The ground-state spin of Ni₆Cr₆ as a 12-site fragment of the square lattice

Sites 1, 2, 3, 7, 11, 12 are Ni²⁺ (s = 1); sites 4, 5, 6, 8, 9, 10 are Cr³⁺ (s = 3/2). H = Σ J Sᵢ·Sⱼ over 16 bonds (model values, cm⁻¹):
J = 20 on 1–4, 2–5, 3–4, 7–8, 8–11, 9–12
J = 8 on 4–5, 4–8, 5–6, 5–9, 6–10, 8–9, 9–10
J = −4 on 1–2, 3–7, 11–12
Without diagonalizing, which total spin from 0 to 15 has the least energy E(S)? M is the total Sᶻ.

Bounds are rounded outwards (lower ones down, upper ones up) unless marked “about”. Differences and the percentage come from the printed bounds.

Lieb–Mattis fails on the loop 1–2–5–4–1, with its 3 antiferromagnetic bonds. A best collinear state turns 2, 4, 6, 7, 9, 11 down and frustrates 1–2, 3–7, 11–12, for an energy −318 + 2×12 = −294 and |M| = 0. A matrix-product state certifies E(0) ≤ −376.3. Any sector with a lower bound above that is out.

Split H − 26M into solvable pieces, whose minima add up to a lower bound. S(A) sums the spins on the sites A, and a ⊗ b → c gives the sizes of two spins and of their sum. M′ is a piece's own M:
  −4 S₁·S₂ is least at 1 ⊗ 1 → 2: 4×(−1) = −4; likewise S₁₁·S₁₂
  11 S₂·S₅ − 16M′ is least at 1 ⊗ 3/2 → 1/2: 11×(−2.5) − 16×(1/2) = −35.5; likewise S₉·S₁₂
  −4 S₃·S₇ is least at 1 ⊗ 1 → 2: 4×(−1) = −4
  8 S₆·S₁₀ − 16M′ is least at 3/2 ⊗ 3/2 → 1: 8×(−2.75) − 16×1 = −38
  16 S₄·S(1,3) − 26M′ is least at 3/2 ⊗ 2 → 3/2: 16×(−3) − 26×(3/2) = −87; likewise S₈·S(7,11)
  4 S₄·S(1,3,5,8) is least at 3/2 ⊗ 5 → 7/2: 4×(−9) = −36; likewise S₈·S(4,7,9,11)
  5 S₅·S(2,6) − 10M′ is least at 3/2 ⊗ 5/2 → 1: 5×(−5.25) − 10×1 = −36.25; likewise S₉·S(10,12)
  S₅·S(2,4,9) is least at 3/2 ⊗ 4 → 5/2: −7.5; likewise S₉·S(5,8,12)
  3 S₅·S(2,4,6,9) is least at 3/2 ⊗ 11/2 → 4: 3×(−9.75) = −29.25; likewise S₉·S(5,8,10,12)
Bonds in several pieces get their full J: 16 + 4 = 20 on 1–4, 3–4; 11 + 5 + 3 + 1 = 20 on 2–5; 4 + 3 + 1 = 8 on 4–5; 2×4 = 8 on 4–8; 5 + 3 = 8 on 5–6; 2×3 + 2×1 = 8 on 5–9 (and bonds equivalent by symmetry). The pieces' fields total 26 on 1, 3, 4, 7, 8, 11; 16 + 10 = 26 on 2, 5, 6, 9, 10, 12. The sum is −2×4 − 2×35.5 − 4 − 38 − 2×87 − 2×36 − 2×36.25 − 2×7.5 − 2×29.25 = −513, so at M = S, E(S) ≥ −513 + 26S. That reaches −376.3 at S ≈ 5.26, and excludes S ≥ 6.

A moment bound minimizes ⟨H⟩ requiring only ⟨O†O⟩ ≥ 0 for spin polynomials O of a given degree (at degree 3, scalars and vectors on connected sites), and that S² acts as S(S+1) in the moments used. Optimality adds two facts about a sector's lowest state: ⟨[H, Sᵢ·Sⱼ×Sₖ]⟩ = 0, and ⟨[O, [H, O]]⟩ ≥ 0 for O = Σ c Sᵢ·Sⱼ. Certified bounds on E(S) (costs are for S = 0), with a dash where one wasn't run:
S | multiplets | degree 1 (36 moments, <0.1 s) ≥ | degree 2 (1167, 2 s) ≥ | + optimality (1167, 3 s) ≥ | + degree 3 (4163, 28 s) ≥ | trial ≤
0 | 13,825 | −514.64 | −378.35 | −378.03 | −376.59 | −376.30
1 | 38,367 | −512.76 | −376.71 | −376.36 | −374.47 | −373.75
2 | 54,680 | −508.74 | −372.08 | – | – | –
3 | 60,418 | −502.12 | −362.81 | – | – | –
4 | 56,451 | −492.25 | −348.18 | – | – | –
5 | 46,011 | −478.44 | −327.82 | – | – | –
The spins not listed are already excluded.

Degree 1 removes none; degree 2 removes S = 2 to 5; optimality removes none; degree 3 removes S = 1. E(0) is enclosed to 0.29 cm⁻¹ (0.077% of 376.3). So the ground state has S = 0, as the collinear state suggests. The lowest level of another spin lies between −374.47 + 376.3 = 1.83 and −373.75 + 376.59 = 2.84 cm⁻¹ higher. In H − hM, no higher spin crosses before h = 1.83 cm⁻¹, about 2.0 T at g = 2 (0.9337 cm⁻¹ per tesla).

Uncertified, symmetrized ⟨Sᵢ·Sⱼ⟩ at S = 0 in the last relaxation (trial state in brackets), for one bond of each symmetry class: −0.64 (−0.65) on 1–2, −2.13 (−2.13) on 1–4, −2.27 (−2.27) on 2–5, −2.16 (−2.16) on 3–4, −0.81 (−0.82) on 3–7, −1.73 (−1.73) on 4–5, −1.74 (−1.74) on 4–8, −2.43 (−2.43) on 5–6, −2.10 (−2.10) on 5–9, −3.14 (−3.13) on 6–10.